Contact wells on a line

(a) A particle on the line has H = −d²/dx² − Σgᵢδ(x − xᵢ) (ħ²/2m = 1), with g = (1/2, 3/2, 2) at the points 0, 2, 4. Enclose the lowest energy E₀.
(b) As in (a), with g = (1/2, 3, 2).

Bounds are rounded outwards (lower ones down, upper ones up). Gaps and percentages come from the rounded numbers as printed.

(a) At fixed values v on the wells, the least ∫(ψ′² + κ²ψ²) is κv·Mv. A stretch of length L adds coth κL to M's diagonal at both ends and −1/sinh κL between them, and a half-line adds 1. So E₀ ≥ −κ² exactly when κM − diag g ≥ 0, and as no off-diagonal entry is positive it is enough that κ(Mv)ᵢ ≥ gᵢvᵢ for one positive v. Rational e^κ makes M rational.

κ = ln(7/2) gives (coth, 1/sinh) = (2417/2385, 392/2385) for L = 2. With v = (1, 1, 1),
  (98/53) ln(7/2) ≥ 1/2, as (Mv)₁ = 4802/2385 − 392/2385 = 98/53
  (90/53) ln(7/2) ≥ 3/2, as (Mv)₂ = −392/2385 + 4834/2385 − 392/2385 = 90/53
  (98/53) ln(7/2) ≥ 2, as (Mv)₃ = −392/2385 + 4802/2385 = 98/53
so E₀ ≥ −ln²(7/2) > −1.570.

κ = ln 3 gives (coth, 1/sinh) = (41/40, 9/40) for L = 2. With v = (1, 1, 2),
  (9/5) ln 3 ≥ 1/2, as (Mv)₁ = 81/40 − 9/40 = 9/5
  (11/8) ln 3 ≥ 3/2, as (Mv)₂ = −9/40 + 41/20 − 9/20 = 11/8
  (153/40) ln 3 ≥ 4, as (Mv)₃ = −9/40 + 81/20 = 153/40
so E₀ ≥ −ln²3 > −1.207.

κ = ln(11/4) gives (coth, 1/sinh) = (14897/14385, 3872/14385) for L = 2. Then v = (0, 1, 2) has Mv = (−3872/14385, 210/137, 54692/14385), and κv·Mv = (210/137 + 109384/14385) ln(11/4) < 3/2 + 8 = Σgv². So E₀ ≤ −ln²(11/4) < −1.023.

So −1.207 ≤ E₀ ≤ −1.023, a gap of 17% of |E₀|. Numerically (uncertified) E₀ ≈ −1.0838. On the same scale the lower bounds −1.570 and −1.207 miss it by 45% and 11%, and the upper by 5.6%.

(b) κ = ln 5 gives (coth, 1/sinh) = (313/312, 25/312) for L = 2. With v = (1, 2, 1),
  (575/312) ln 5 ≥ 1/2, as (Mv)₁ = 625/312 − 25/156 = 575/312
  (601/156) ln 5 ≥ 6, as (Mv)₂ = −25/312 + 313/78 − 25/312 = 601/156
  (575/312) ln 5 ≥ 2, as (Mv)₃ = −25/156 + 625/312 = 575/312
so E₀ ≥ −ln²5 > −2.591.

κ = ln(9/2) gives (coth, 1/sinh) = (6577/6545, 648/6545) for L = 2. Then v = (1, 10, 1) has Mv = (6642/6545, 130244/6545, 6642/6545), and κv·Mv = (6642/6545 + 260488/1309 + 6642/6545) ln(9/2) < 1/2 + 300 + 2 = Σgv². So E₀ ≤ −ln²(9/2) < −2.262.

So −2.591 ≤ E₀ ≤ −2.262, a gap of 14% of |E₀|. Numerically (uncertified) E₀ ≈ −2.2735. On the same scale the lower bound misses it by 14%, and the upper by 0.51%.